Two-electron density-matrix bounds for H₂GeBH, (6e, 7o)

The model geometry is Cs, with these bond lengths in Å: B–Ge 1.90; B–H1 1.19; Ge–H2, Ge–H3 1.53. Angles: H2–Ge–B 115°, H1–B–Ge 159°. Dihedral: H2–Ge–B–H1 114°. H is the Coulomb Hamiltonian of 6 electrons in the 7 natural orbitals of a ¹A′ CASSCF/def2-SVP solution, with 17 inner orbitals (13 a′, 4 a″) kept full. This finite model is defined by its integrals in double precision, and its lower bounds say nothing about the continuum.

Orbitals (Cs labels; main atomic weights; outer means beyond the valence shells):
1 (a′): σ(Ge–H); H2/H3 1s 48%, Ge 4p 26%
2 (a″): σ(Ge–H); H2/H3 1s 55%, Ge 4p 43%
3 (a′): π(B–Ge); Ge 4p 49%, B 2p 40%
4 (a′): π*(B–Ge); B 2p 51%, Ge 4p 37%
5 (a′): σ*(Ge–H); H2/H3 1s 44%, Ge 4s 25%
6 (a″): σ*(Ge–H); Ge 4p 48%, H2/H3 1s 41%
7 (a″): outer Ge d

The determinant Φ with occupations |2220000⟩ lies at −2101.3902 hartree. E is H's lowest singlet eigenvalue, in millihartree (mEh) from there, and −E will be called the correlation energy. How closely does each positivity condition bound E, and what does it forbid?

Energy bounds are rounded outwards (lower ones down, upper ones up). The gaps and percentages that follow come from the printed numbers, and are rounded down where marked ≥.

⟨H⟩ is linear in the one- and two-electron density matrices (the moments), so its minimum under conditions that every state obeys is a lower bound, here certified in interval arithmetic. The minimizing moments are called the optimum. With annihilators a, occupations n = a†a and their total N, ⟨B†B⟩ ≥ 0 for any linear combination B of monomials aa (D), a†a† (Q) or a†a (G). For aaa (T1) or a†aa (T2), the three-electron terms cancel in ⟨B†B + BB†⟩ ≥ 0. The moments are spin-invariant, and obey the sum rules ⟨X(N − 6)⟩ = ⟨XS_z⟩ = 0 for X = 1 or a†a. So the 6 electrons form 6 singlet and 9 triplet pairs, and the 8 holes 10 and 18. The 353 distinct moments fill blocks of these sizes.
operators | A′ | A″
D, Q, spin 0 | 16 | 12
D, Q, spin 1 | 9 | 12
G, spin 0 | 25 | 24
G, spin 1 | 25 | 24
T1, spin 1/2 | 56 | 56
T1, spin 3/2 | 16 | 19
T2, spin 1/2 | 172 | 171
T2, spin 3/2 | 72 | 75

H couples Φ by V = 108 mEh to a function with occupations |2202000⟩ that lies Δ = 337 above it, so those two alone reach about Δ/2 − √(V² + Δ²/4) = −32. Full CI (254 ¹A′ functions) gives a state Ψ with the leading weights |2220000⟩ 0.899, |2202000⟩ 0.071, |1120110⟩ 0.0081, |2020200⟩ 0.0035, |2020020⟩ 0.0033, |0220200⟩ 0.0028 and occupations 1.978, 1.967, 1.848, 0.153, 0.026, 0.021, 0.006. Ψ proves E ≤ −67.8559 and is numerically exact, so a lower bound's gap to that is its own slack. Among cheaper upper bounds, CISD (49 functions) gives −64.2, CISDT (131 functions) gives −64.7 and CISDTQ (218 functions) gives −67.818.

In the ladder, Pauli caps each spin orbital at one electron. An eigenvalue is the least value of a condition's mean square over B with coefficients of norm 1, and the last column has those below −10⁻⁵ of the next two conditions, at each optimum.
conditions | E ≥ | gap | gap over −E | seconds | eigenvalues
D | −1731 | 1663.1441 | 2451% | 0.1 | Q −2.0, G −6.0
D+Pauli | −910 | 842.1441 | 1241% | 0.1 | Q −1.0, G −2.1
DQ | −139.7 | 71.8441 | 106% | 0.2 | G −0.26, T1 −0.11
DG | −76.50 | 8.6441 | 13% | 0.3 | Q −0.030, T1 −0.031
DQG | −74.58 | 6.7241 | 9.9% | 0.3 | T1 −0.0069, T2 −0.0096
DQG+T1 | −70.04 | 2.1841 | 3.2% | 0.6 | T2 −0.0024
DQG+T2 | −67.9574 | 0.1015 | 0.15% | 3.1 | T1 −0.00002
DQG+T1+T2 | −67.9553 | 0.0994 | 0.15% | 3.5 | –

D alone lets orbital 2 [σ(Ge–H)] hold 2.89 electrons, and Pauli closes 49% of the D gap.

The D+Pauli optimum violates Q, for example on orbital 3 [π(B–Ge)]. For B = a†₃↑a†₃↓, B†B = (1−n₃↑)(1−n₃↓) = 1 − n₃↑ − n₃↓ + n₃↑n₃↓ has the mean 0.074 in Ψ, but −0.744 in that optimum. In all, Q closes 91% of the D+Pauli gap. Imposing this inequality alone gives E ≥ −885, or 3.2% of the gain from Q.

The DQ optimum violates G, for example on orbitals 2 [σ(Ge–H)], 3 [π(B–Ge)], 4 [π*(B–Ge)] and 7 [outer Ge d]. Take B₁ = a†₄↑a₃↑, B₂ = a†₃↓a₄↓ and B₃ = a†₂↑a₇↑.
rounded mean of | Ψ | DQ
B₁†B₁ = n₃↑(1−n₄↑) = n₃↑ − n₃↑n₄↑ | 0.922 | 0.916
B₂†B₂ = (1−n₃↓)n₄↓ = n₄↓ − n₃↓n₄↓ | 0.074 | 0.078
B₃†B₃ = (1−n₂↑)n₇↑ = n₇↑ − n₂↑n₇↑ | 0.002 | 0.026
B₁†B₂ = a†₃↑a₄↑a†₃↓a₄↓ = a†₃↑a†₃↓a₄↓a₄↑ | −0.259 | −0.281
B₁†B₃ = a†₃↑a₄↑a†₂↑a₇↑ = −a†₂↑a†₃↑a₇↑a₄↑ | −0.020 | −0.162
B₂†B₃ = a†₄↓a₃↓a†₂↑a₇↑ = −a†₂↑a†₄↓a₇↑a₃↓ | 0.006 | −0.008
For B = B₁ + 2B₂ + 2B₃, the last column gives ⟨B†B⟩ = 0.916 + 4×0.078 + 4×0.026 − 4×0.281 − 4×0.162 − 8×0.008 = −0.504, against 0.158 in Ψ. In all, G closes 91% of the DQ gap. Imposing this 3×3 block alone gives E ≥ −128.7, or 17% of the gain from G. All of G on these 4 orbitals gives E ≥ −114.8, or 38% of that gain.

The DG optimum violates Q, for example on orbitals 1 [σ(Ge–H)], 3 [π(B–Ge)] and 4 [π*(B–Ge)]. Take B₁ = a†₄↑a†₄↓, B₂ = a†₃↑a†₃↓ and B₃ = a†₁↑a†₁↓.
rounded mean of | Ψ | DG
B₁†B₁ = (1−n₄↑)(1−n₄↓) = 1 − n₄↑ − n₄↓ + n₄↑n₄↓ | 0.920 | 0.918
B₂†B₂ = (1−n₃↑)(1−n₃↓) = 1 − n₃↑ − n₃↓ + n₃↑n₃↓ | 0.074 | 0.079
B₃†B₃ = (1−n₁↑)(1−n₁↓) = 1 − n₁↑ − n₁↓ + n₁↑n₁↓ | 0.005 | 0.008
B₁†B₂ = a₄↓a₄↑a†₃↑a†₃↓ = a†₃↑a†₃↓a₄↓a₄↑ | −0.259 | −0.263
B₁†B₃ = a₄↓a₄↑a†₁↑a†₁↓ = a†₁↑a†₁↓a₄↓a₄↑ | −0.014 | −0.041
B₂†B₃ = a₃↓a₃↑a†₁↑a†₁↓ = a†₁↑a†₁↓a₃↓a₃↑ | 0.004 | −0.004
For B = B₁ + 3B₂ + 3B₃, the last column gives ⟨B†B⟩ = 0.918 + 9×0.079 + 9×0.008 − 6×0.263 − 6×0.041 − 18×0.004 = −0.195, against 0.065 in Ψ. In all, Q closes 22% of the DG gap. Imposing this 3×3 block alone gives E ≥ −76.41, or 4.7% of the gain from Q. All of Q on these 3 orbitals gives E ≥ −76.27, or 12% of that gain.

The DQG optimum violates T1, for example on orbitals 1, 2 [σ(Ge–H)], 4 [π*(B–Ge)] and 5, 6 [σ*(Ge–H)]. Take B₁ = a₆↑a₅↑a₂↓ and B₂ = a₅↑a₄↑a₁↓ (braces are anticommutators).
rounded mean of | Ψ | DQG
{B₁†, B₁} = n₂↓n₅↑n₆↑ + (1−n₂↓)(1−n₅↑)(1−n₆↑) = 1 − n₂↓ − n₅↑ − n₆↑ + n₂↓n₅↑ + n₂↓n₆↑ + n₅↑n₆↑ | 0.0034 | 0.0027
{B₂†, B₂} = n₁↓n₄↑n₅↑ + (1−n₁↓)(1−n₄↑)(1−n₅↑) | 0.0044 | 0.0014
{B₁†, B₂} = −[n₅↑ + (1−n₅↑)]a†₂↓a†₆↑a₄↑a₁↓ = −a†₂↓a†₆↑a₄↑a₁↓ | −0.0020 | −0.0032
In the last column the cross term's size exceeds the Cauchy–Schwarz limit √(0.0027×0.0014) = 0.0019. For B = B₁ + B₂, ⟨B†B + BB†⟩ = 0.0027 + 0.0014 − 2×0.0032 = −0.0023, against 0.0038 in Ψ. In all, T1 closes 68% of the DQG gap. Imposing this 2×2 block alone gives E ≥ −74.55, or 0.7% of the gain from T1. All of T1 on these 5 orbitals gives E ≥ −73.75, or 18% of that gain.

The DQG optimum violates T2, for example on orbitals 1 [σ(Ge–H)], 3 [π(B–Ge)] and 5 [σ*(Ge–H)]. Take B₁ = a†₁↓a₅↓a₃↑ and B₂ = a†₃↓a₅↓a₁↑.
rounded mean of | Ψ | DQG
{B₁†, B₁} = (1−n₁↓)n₃↑n₅↓ + n₁↓(1−n₃↑)(1−n₅↓) = n₁↓ − n₁↓n₃↑ − n₁↓n₅↓ + n₃↑n₅↓ | 0.0789 | 0.0768
{B₂†, B₂} = n₁↑(1−n₃↓)n₅↓ + (1−n₁↑)n₃↓(1−n₅↓) | 0.0055 | 0.0004
{B₁†, B₂} = −[n₅↓ + (1−n₅↓)]a†₃↑a†₃↓a₁↓a₁↑ = −a†₃↑a†₃↓a₁↓a₁↑ | −0.0042 | −0.0114
In the last column the cross term's size exceeds the Cauchy–Schwarz limit √(0.0768×0.0004) = 0.0055. For B = B₁ + 5B₂, ⟨B†B + BB†⟩ = 0.0768 + 25×0.0004 − 10×0.0114 = −0.0272, against 0.1744 in Ψ. In all, T2 closes 98% of the DQG gap. Imposing this 2×2 block alone gains next to nothing. All of T2 on these 3 orbitals gives E ≥ −74.51, or 1.1% of the gain from T2.

The DQG+T1 optimum violates T2, for example on orbitals 1, 2 [σ(Ge–H)] and 7 [outer Ge d]. Take B₁ = a†₇↓a₇↑a₁↑ and B₂ = a†₂↓a₂↑a₁↑.
rounded mean of | Ψ | DQG+T1
{B₁†, B₁} = n₁↑n₇↑(1−n₇↓) + (1−n₁↑)(1−n₇↑)n₇↓ = n₇↓ + n₁↑n₇↑ − n₁↑n₇↓ − n₇↑n₇↓ | 0.00162 | 0.00136
{B₂†, B₂} = n₁↑n₂↑(1−n₂↓) + (1−n₁↑)(1−n₂↑)n₂↓ | 0.00185 | 0.00131
{B₁†, B₂} = [n₁↑ + (1−n₁↑)]a†₂↓a†₇↑a₇↓a₂↑ = a†₂↓a†₇↑a₇↓a₂↑ | −0.00139 | −0.00156
In the last column the cross term's size exceeds the Cauchy–Schwarz limit √(0.00136×0.00131) = 0.00133. For B = B₁ + B₂, ⟨B†B + BB†⟩ = 0.00136 + 0.00131 − 2×0.00156 = −0.00045, against 0.00069 in Ψ. In all, T2 closes 95% of the DQG+T1 gap. Imposing this 2×2 block alone gives E ≥ −70.02, or 1.0% of the gain from T2. All of T2 on these 3 orbitals gives E ≥ −70.02, or 1.0% of that gain.

The optima's moments, here and above, are uncertified. In this selection, n with no arrow counts both spins, and S is an orbital's spin.
rounded mean of | Ψ | DQG+T1+T2 | DQG+T1 | DQG | DQ
n₁ | 1.978 | 1.978 | 1.976 | 1.973 | 1.946
n₂ | 1.967 | 1.967 | 1.966 | 1.966 | 1.917
n₃ | 1.848 | 1.848 | 1.844 | 1.840 | 1.832
n₄ | 0.153 | 0.153 | 0.158 | 0.157 | 0.155
n₅ | 0.026 | 0.026 | 0.027 | 0.029 | 0.055
n₆ | 0.021 | 0.021 | 0.022 | 0.025 | 0.042
n₇ | 0.006 | 0.006 | 0.007 | 0.011 | 0.054
a†₄↑a†₄↓a₃↓a₃↑ | −0.259 | −0.259 | −0.259 | −0.260 | −0.281
a†₅↑a†₅↓a₂↓a₂↑ | −0.061 | −0.061 | −0.060 | −0.063 | −0.096
a†₆↑a†₆↓a₂↓a₂↑ | −0.060 | −0.060 | −0.065 | −0.070 | −0.122
S₁·S₂ | −0.008 | −0.008 | −0.006 | −0.005 | −0.004
S₅·S₆ | −0.007 | −0.007 | −0.006 | −0.004 | −0.009

So −67.9553 ≤ E ≤ −67.8559. CISD provably holds at least 64.2/74.58 ≥ 86.0% of the correlation energy by DQG, and 64.2/67.9553 ≥ 94.4% by DQG+T1+T2.